A parabolic quantum dot with Rashba coupling in a magnetic field

An electron in the continuum plane has H = ½π² + 18r² + 2(σ_xπ_y − σ_yπ_x), with π = p + 1.75(−y, x) for a field B = 3.5, Pauli matrices σ and ħ = m = e = 1. Enclose E, the lowest level with J = L_z + σ_z/2 = 1/2.

Bounds, including intermediate ones, are rounded outwards (lower ones down, upper ones up). Relative gaps and percentages come from the printed numbers.

The Fock–Darwin frequencies are Ω = √(36 + 3.0625) = 6.25 and Ω ± B/2 = 8 and 4.5. With n₊ and n₋ circular quanta, L_z = n₊ − n₋ and the energy is 6.25 + 8n₊ + 4.5n₋. The coupling raises n₊ while turning ↑ to ↓, with the squared element (2·8)²(n₊ + 1)/6.25 = 40.96(n₊ + 1), and raises n₋ while turning ↓ to ↑, with 12.96(n₋ + 1). The sector is a chain with energies aᵢ and bonds bᵢ from i to i + 1:
i | n₊, n₋, spin | aᵢ | bᵢ²
0 | 0, 0, ↑ | 6.25 | 40.96
1 | 1, 0, ↓ | 14.25 | 12.96
2 | 1, 1, ↑ | 18.75 | 81.92
3 | 2, 1, ↓ | 26.75 | 25.92
4 | 2, 2, ↑ | 31.25 | 122.88
5 | 3, 2, ↓ | 39.25 | 38.88
6 | 3, 3, ↑ | 43.75 | 163.84
7 | 4, 3, ↓ | 51.75 | 51.84

Read as a gauge field, the coupling costs 4, and the diamagnetic inequality gives H ≥ 6 − 4 = 2. Completing a square on each mode instead leaves 6.25 − 5.12 for ↑ and 6.25 − 2.88 for ↓, so H ≥ 1.13.

Cutting the chain gives upper bounds. For lower bounds, Cauchy–Schwarz trades each bond b of the tail for shifts −w and −b²/w of its two sites. If the tail then stays above ε, there are at most as many levels below ε as negative pivots dᵢ = aᵢ − ε − bᵢ²/dᵢ₊₁.

Keep 3 sites, with w alternating between 3.6 and 1.1 from b₂ on. Site 3 becomes 26.75 − 1.1 − 81.92/3.6 ≥ 2.894, and site 4 becomes 31.25 − 3.6 − 25.92/1.1 ≥ 4.086. Every two sites these rise by 1.1 and 0.72. At ε = 2.450:
  d₂ = 16.3 − 3.6 ≈ 12.7
  d₁ = 11.8 − 12.96/12.7 ≈ 10.779528
  d₀ = 3.8 − 40.96/10.779528 ≈ 0.00020
With no negative pivots, E ≥ 2.450. The plain cut at ε = 2.508 has
  d₂ = 16.242
  d₁ = 11.742 − 12.96/16.242 ≈ 10.94407
  d₀ = 3.742 − 40.96/10.94407 ≈ −0.00067
With one negative pivot, E ≤ 2.508.

Keep 6 sites, with w alternating between 1.1 and 3.4 from b₅ on. Site 6 becomes 43.75 − 3.4 − 38.88/1.1 ≥ 5.004545, and site 7 becomes 51.75 − 1.1 − 163.84/3.4 ≥ 2.461764. Every two sites these rise by 0.72 and 0.45. At ε = 2.451788:
  d₅ = 36.798212 − 1.1 ≈ 35.7
  d₄ = 28.798212 − 122.88/35.7 ≈ 25.356
  d₃ = 24.298212 − 25.92/25.356 ≈ 23.27597
  d₂ = 16.298212 − 81.92/23.27597 ≈ 12.778702
  d₁ = 11.798212 − 12.96/12.778702 ≈ 10.7840245
  d₀ = 3.798212 − 40.96/10.7840245 ≈ 0.0000010
With no negative pivots, E ≥ 2.451788. The plain cut at ε = 2.451802 has
  d₅ = 36.798198
  d₄ = 28.798198 − 122.88/36.7982 ≈ 25.458904
  d₃ = 24.298198 − 25.92/25.458904 ≈ 23.2800866
  d₂ = 16.298198 − 81.92/23.2800866 ≈ 12.77931075
  d₁ = 11.798198 − 12.96/12.77931075 ≈ 10.784058798
  d₀ = 3.798198 − 40.96/10.784058798 ≈ −0.00000088
With one negative pivot, E ≤ 2.451802.

In exact arithmetic, with gaps relative to the oscillator energy 6.25:
sites | first w | lower | upper | relative gap | seconds
1 | 3.9 | 2.3 | 6.3 | 0.64 | 0.03
2 | 1.1 | 2.42 | 2.71 | 0.046 | 0.04
3 | 3.6 | 2.450 | 2.508 | 0.0093 | 0.04
4 | 1.1 | 2.4515 | 2.4548 | 5.3e-4 | 0.04
5 | 3.5 | 2.45178 | 2.45216 | 6.1e-5 | 0.03
6 | 1.1 | 2.451788 | 2.451802 | 2.2e-6 | 0.04
8 | 1.1 | 2.451789635 | 2.451789660 | 4.0e-9 | 0.04

The eigenstate's weights on sites 0 to 5 are about 0.72224, 0.25438, 0.02019, 0.00305, 1.2e-4 and 1.2e-5 (uncertified). They give ⟨σ_z⟩ ≈ 0.485. Second-order perturbation theory from site 0 gives 6.25 − 40.96/8 ≈ 1.130, which is below the best lower bound by 21% of 6.25.

The lowest level at six values of J:
J | without the coupling | lower | upper
3/2 | 14.25 | 8.06754 | 8.06755
1/2 | 6.25 | 2.45178 | 2.45179
−1/2 | 6.25 | 3.34115 | 3.34116
−3/2 | 10.75 | 6.44302 | 6.44303
−5/2 | 15.25 | 9.85508 | 9.85509
−7/2 | 19.75 | 13.43059 | 13.43060
Of these, J = 1/2 is the lowest. Any other J has n₊ ≥ 2 or n₋ ≥ 4, so its quanta carry at least 16. Completing squares with a share 0.55 of that energy absorbs the coupling, and leaves at least 6.25 + 0.45·16 + min(−5.12/0.55, −2.88/0.55) ≥ 4.140, so J = 1/2 is the ground state.